The 3dπ level of BLi⁷⁺ at R = 0.8 bohr

An electron in ℝ³ has H = −½Δ − 5/r_A − 3/r_B in atomic units, with A and B fixed 0.8 apart. In ξ = (r_A+r_B)/0.8 and η = (r_B−r_A)/0.8, 3dπ has axial angular momentum m = 1, no node in ξ and one node in η. We enclose the 3dπ eigenvalue E.

Bounds are rounded outwards (lower ones down, upper ones up). Gaps and percentages come from the printed numbers, unless stated otherwise.

At R = 0 the level is the 3d state of charge 8, at −32/9. 2pπ and 3dπ never cross, so at large R they end at −25/8 (n = 2 on A) and −25/18 (n = 3 on A), 3dπ with parabolic numbers n₁ = 0, n₂ = 1. The united-atom series −32/9 − (64/189)R² estimates −3.77, without proof.

With E = −(25/8)p², 2r_Ar_B(H−E) splits into
X = −∂(ξ²−1)∂ + 1/(ξ²−1) + p²(ξ²−1) − 6.4ξ on ξ > 1 and Y = −∂(1−η²)∂ + 1/(1−η²) + p²(1−η²) − 1.6η on |η| < 1.
Let α be X's lowest eigenvalue, and β Y's second. Both grow with p, and they cancel at the p of 3dπ. So any p and λ with α ≥ λ ≥ −β prove E ≥ −(25/8)p², and the reverse inequalities prove the reverse.

For a lower bound take p = 1.085 and λ = −6.7, and put ν = 6.4/2p = 640/217 and x = 2.17(ξ−1). Expand in Laguerre functions, f = √x e^(−x/2) Σ cₖLₖ⁽¹⁾(x), whose squared norms go as the binomials C(k+1,1). X is the diagonal 4.34(k+1) − ν(ν−1) − 6.4, plus D†D with D = x d/dx + x/2 − 423/217, minus 1.085/(x+4.34). D†D is a sum of squares that link neighbouring k. The last term is −1/4 plus more squares, since f²x/(x+4.34) is the minimum of (f−d)² + xd²/4.34 over a second series d with coefficients dₖ. Dropping the squares that reach k ≥ 2 can only lower X + 6.7. It leaves a diagonal tail ≥ 7.32 and this form, exact in the proof and rounded here:
−1.359c₀² + 5.962c₁² + (1.449c₀ + 2c₁)² + 0.25(c₀ − d₀)² + 0.5(c₁ − d₁)² + 0.1152(d₀ − d₁)².
Gaussian elimination, here and below on the exact form, gives the pivots 0.365 (d₀), 0.820 (c₀), 0.571 (d₁), 0.133 (c₁). Each negative one counts an eigenvalue under λ, and with no negative pivot, α ≥ −6.7.

On series Σ (2l+1)uₗPₗ⁽¹⁾(η) of associated Legendre functions, Y − 6.7 has the form Σ C(l+1,2)[(2l+1)(l²+l−8.3)uₗ² + 1.6(l+2)(uₗ−uₗ₊₁)² + 1.177225(l+2)(l+3)(uₗ−uₗ₊₂)²/(2l+3)]. Dropping the squares that reach l ≥ 6 leaves a tail ≥ 33.7 and this symmetric 5×5 band matrix:
l | diagonal | to l+1 | to l+2 | pivot
1 | −11.27 | −4.8 | −2.825 | −11.3
2 | −0.4095 | −19.2 | −10.09 | 1.63
3 | 249.0 | −48 | −23.54 | 51.5
4 | 1207 | −96 | – | 653
5 | 3700 | – | – | 3646
With one negative pivot, β ≥ 6.7 and E ≥ −(25/8)(1.085)² ≥ −3.679.

For an upper bound keep every square, but set the coefficients with k ≥ 2 or l ≥ 6 to zero, which can only raise α and β. At p = 1.08, λ = −6.72 and ν = 80/27, X + 6.72 gives
−1.426c₀² + 5.788c₁² + (1.463c₀ + 2c₁)² + 2(0.4630c₁)² + 0.25(c₀ − d₀)² + 0.5(c₁ − d₁)² + 0.1157(d₀ − d₁)² + 0.3472d₁²,
which is about −0.16 at (d₀, c₀, d₁, c₁) = (5, 7, 0, −2), so α < −6.72. Y − 6.72 gives Σ C(l+1,2)[(2l+1)(l²+l−8.32)uₗ² + 1.6(l+2)(uₗ−uₗ₊₁)² + 1.1664(l+2)(l+3)(uₗ−uₗ₊₂)²/(2l+3)]:
l | diagonal | to l+1 | to l+2 | pivot
1 | −11.36 | −4.8 | −2.799 | −11.4
2 | −0.8023 | −19.2 | −9.998 | 1.23
3 | 247.9 | −48 | −23.33 | −16.3
4 | 1250 | −96 | – | 3507
5 | 3940 | – | – | 3964
With 2 negative pivots, β < 6.72 and E < −3.645.

Keeping N Laguerre and L Legendre terms, and tuning p, gives these bounds on E. The spreads are the distances between the two bounds on α, and on β, at the true p.
N | L | α spread | β spread | lower | upper | gap/(−E) | time
0 | 0 | – | – | −5.78 | none | – | 5 ms
2 | 3 | 0.03 | 0.7 | −4.02 | −3.65 | 10% | 6 ms
2 | 5 | 0.03 | 0.0004 | −3.670 | −3.655 | 0.41% | 6 ms
3 | 5 | 0.0003 | 0.0004 | −3.66137 | −3.66106 | 0.0085% | 7 ms
4 | 7 | 1×10⁻⁵ | 3×10⁻⁸ | −3.6611251 | −3.6611188 | 0.00017% | 8 ms
5 | 7 | 1×10⁻⁶ | 3×10⁻⁸ | −3.66112190 | −3.66112137 | 1.4×10⁻⁵% | 10 ms
6 | 7 | 1×10⁻⁷ | 3×10⁻⁸ | −3.661121649 | −3.661121573 | 2.1×10⁻⁶% | 8 ms
The first row, with no squares, solves 4p + 3.2/p − 10.24/p² = 2.25. With long cuts but one whole group of squares omitted, the bound is −4.56 without 1.6(1−η) (25% too low), −4.20 without D†D (15% too low), −4.04 without p²(1−η²) (10% too low) and −3.707 without the differences of the dₖ (1.3% too low). The estimate −3.77 was 3.0% too low.

Uncertified, the eigenfunctions of X and Y for 3dπ have ⟨ξ⟩ = 2.518, ⟨ξ²⟩ = 7.221, ⟨η⟩ = −0.052 and ⟨η²⟩ = 0.423. So ⟨1/r_A⟩ = (5/2)(2.518 − 0.052)/(7.221 − 0.423) = 0.907, ⟨1/r_B⟩ = (5/2)(2.518 + 0.052)/(7.221 − 0.423) = 0.945. Their unrounded values give ⟨−½Δ⟩ = 3.71 and, by the virial theorem, dE/dR = −0.059.

Going through the united atom's n = 3 shell, cuts that reach a gap of 0.01% before rounding give:
level | ξ, η nodes | p | N | L | E
3sσ | 2, 0 | 0.92 | 5 | 5 | [−2.6664, −2.6661]
3pσ | 1, 1 | 1.1 | 4 | 6 | [−3.8599, −3.8598]
3pπ | 1, 0 | 0.98 | 4 | 4 | [−3.0008, −3.0005]
3dσ | 0, 2 | 1.2 | 3 | 7 | [−4.1734, −4.1732]
3dπ | 0, 1 | 1.1 | 3 | 5 | [−3.6614, −3.6610]
3dδ | 0, 0 | 1.0 | 3 | 4 | [−3.2524, −3.2523]
This proves 3dσ < 3pσ < 3dπ < 3dδ < 3pπ < 3sσ.